Sharing out the kinetic energy in H₇⁶⁺ as a piece of the simple cubic lattice

Nuclei 1–7, each of charge 1, are fixed at (0,0,0), (0,1,0), (1,0,0), (1,1,0), (1,1,1), (1,2,1) and (2,1,1), in units of 2. An electron in ℝ³, at distances r₁, …, r₇ from them, has H = −½Δ − 1/r₁ − … − 1/r₇ in atomic units. How well do fragments of fewer than 7 nuclei bound its ground energy E from below?

Bounds are rounded outwards (lower ones down, upper ones up). Gaps, and the percentages of them closed, come from the printed bounds.

The point group Cs makes the sites within {2,3} and {6,7} equivalent. The distances are
site | to 1 | to 2 | to 3 | to 4 | to 5 | to 6 | to 7
1 | 0 | 2 | 2 | 2.83 | 3.46 | 4.90 | 4.90
2 | 2 | 0 | 2.83 | 2 | 2.83 | 3.46 | 4.47
4 | 2.83 | 2 | 2 | 0 | 2 | 2.83 | 2.83
5 | 3.46 | 2.83 | 2.83 | 2 | 0 | 2 | 2
6 | 4.90 | 3.46 | 4.47 | 2.83 | 2 | 0 | 2.83

If H is an average of Hamiltonians with charges on fewer sites, E is at least the average of their ground energies, since H's ground state is a trial state for each of these fragments. If each fragment's weight is shared among its images under Cs, it's enough to match the total charges 1 on {1}, 2 on {2,3}, 1 on {4}, 1 on {5} and 2 on {6,7}. Single atoms do best with charge 7 each and the weights 1/7, 2/7, 1/7, 1/7 and 2/7, which gives E ≥ −24.5. For more sites, a search with linear programs picks weights, and charges in steps of 0.5. Beyond pairs it skips some sets of sites, favouring the most spread out. Pairs are certified in spheroidal coordinates, larger fragments by Birman–Schwinger.

With nearest-neighbour pairs:
−½Δ − 4/r₁ − 4/r₂ (sites 2 apart) ≥ −10.05, weight 1/4
−½Δ − 4/r₂ − 4/r₄ (sites 2 apart) ≥ −10.05, weight 1/4
−½Δ − 2/r₅ − 4/r₆ (sites 2 apart) ≥ −9.01, weight 1/2
The charges add up: (1/4)(4) = 1 on {1}; (1/4)(4) + (1/4)(4) = 2 on {2,3}; (1/4)(4) = 1 on {4}; (1/2)(2) = 1 on {5}; (1/2)(4) = 2 on {6,7}. So E ≥ −(1/4)(10.05) − (1/4)(10.05) − (1/2)(9.01) ≥ −9.53.

With all pairs:
−½Δ − 3.5/r₁ − 3.5/r₄ (sites 2.83 apart) ≥ −7.38, weight 1/7
−½Δ − 3.5/r₁ − 3.5/r₅ (sites 3.46 apart) ≥ −7.14, weight 1/7
−½Δ − 3.5/r₂ − 3.5/r₅ (sites 2.83 apart) ≥ −7.38, weight 1/7
−½Δ − 3.5/r₂ − 3.5/r₇ (sites 4.47 apart) ≥ −6.91, weight 3/7
−½Δ − 3.5/r₄ − 3.5/r₆ (sites 2.83 apart) ≥ −7.38, weight 1/7
The charges add up: (1/7)(3.5) + (1/7)(3.5) = 1 on {1}; (1/7)(3.5) + (3/7)(3.5) = 2 on {2,3}; (1/7)(3.5) + (1/7)(3.5) = 1 on {4}; (1/7)(3.5) + (1/7)(3.5) = 1 on {5}; (3/7)(3.5) + (1/7)(3.5) = 2 on {6,7}. So E ≥ −(1/7)(7.38) − (1/7)(7.14) − (1/7)(7.38) − (3/7)(6.91) − (1/7)(7.38) ≥ −7.15.

With triples:
−½Δ − 2/r₁ − 2/r₄ − 2/r₆ (sites 2.83, 4.90, 2.83 apart) ≥ −3.45, weight 1/6
−½Δ − 2.5/r₁ − 2.5/r₄ − 2.5/r₆ ≥ −4.93, weight 2/15
−½Δ − 2/r₁ − 2/r₆ − 2/r₇ (sites 4.90, 4.90, 2.83 apart) ≥ −3.21, weight 1/6
−½Δ − 2.5/r₂ − 2.5/r₃ − 2.5/r₅ (sites 2.83, 2.83, 2.83 apart) ≥ −5.00, weight 2/5
−½Δ − 2.5/r₄ − 2.5/r₆ − 2.5/r₇ (sites 2.83, 2.83, 2.83 apart) ≥ −5.00, weight 2/15
The charges add up: (1/6)(2) + (2/15)(2.5) + (1/6)(2) = 1 on {1}; (2/5)(5) = 2 on {2,3}; (1/6)(2) + (2/15)(2.5) + (2/15)(2.5) = 1 on {4}; (2/5)(2.5) = 1 on {5}; (1/6)(2) + (2/15)(2.5) + (1/6)(4) + (2/15)(5) = 2 on {6,7}. So E ≥ −(1/6)(3.45) − (2/15)(4.93) − (1/6)(3.21) − (2/5)(5.00) − (2/15)(5.00) ≥ −4.44.

With quadruples:
−½Δ − 2/r₁ − 2/r₄ − 1.5/r₆ − 2/r₇ (sites 2.83, 4.90, 4.90, 2.83, 2.83, 2.83 apart) ≥ −4.03, weight 1/2
−½Δ − 2/r₂ − 2/r₃ − 2/r₅ − 0.5/r₆ (sites 2.83, 2.83, 3.46, 2.83, 4.47, 2 apart) ≥ −3.79, weight 1/2
The charges add up: (1/2)(2) = 1 on {1}; (1/2)(4) = 2 on {2,3}; (1/2)(2) = 1 on {4}; (1/2)(2) = 1 on {5}; (1/2)(3.5) + (1/2)(0.5) = 2 on {6,7}. So E ≥ −(1/2)(4.03) − (1/2)(3.79) ≥ −3.91.

All 7 nuclei together, with 9 Sturmian shells each, give −3.252 ≤ E ≤ −3.236 in 1.6 s. Gaps are measured from −3.236.
fragments | site sets tried | lower | gap/(−E) | previous gap closed | added time
atoms | 5 | −24.5 | 657% | – | –
nearest-neighbour pairs | 4 | −9.53 | 194% | 70% | 0.4 s
all pairs | 13 | −7.15 | 121% | 38% | 0.5 s
triples | 11 | −4.44 | 37% | 69% | 18 s
quadruples | 9 | −3.91 | 21% | 44% | 32 s

By weight, the chosen pairs are 3.62 apart, against 3.00 over all 21 pairs. Searching again without one pair and its equivalents takes −7.15 to −7.23 for {2,7}, −7.18 for {1,4}, −7.17 for {1,5}, −7.16 for {2,5} and −7.16 for {4,6}. The pair bound lets each fragment choose its own state, with these uncertified moments:
state | ⟨−½Δ⟩ | ⟨1/r⟩ at 1 | ⟨1/r⟩ at 2,3 | ⟨1/r⟩ at 4 | ⟨1/r⟩ at 5 | ⟨1/r⟩ at 6,7
{1,4}, charges 3.5, 3.5 | 6.08 | 1.92 | – | 1.92 | – | –
{1,5}, charges 3.5, 3.5 | 6.11 | 1.89 | – | – | 1.89 | –
{2,5}, charges 3.5, 3.5 | 6.08 | – | 1.92 | – | 1.92 | –
{2,7}, charges 3.5, 3.5 | 6.12 | – | 1.86 | – | – | 1.86
{4,6}, charges 3.5, 3.5 | 6.08 | – | – | 1.92 | – | 1.92
all 7 | 0.61 | 0.415 | 0.540 | 0.871 | 0.710 | 0.392
On average they pay 6.10 of kinetic energy for 13.3 of attraction, where the real state pays 0.61 for 3.8.

The nuclei repel by at least 7.696, so the −7.15 from all pairs, unlike the atoms' bound, puts this geometry above −0.5, the energy of hydrogen and 6 distant bare nuclei.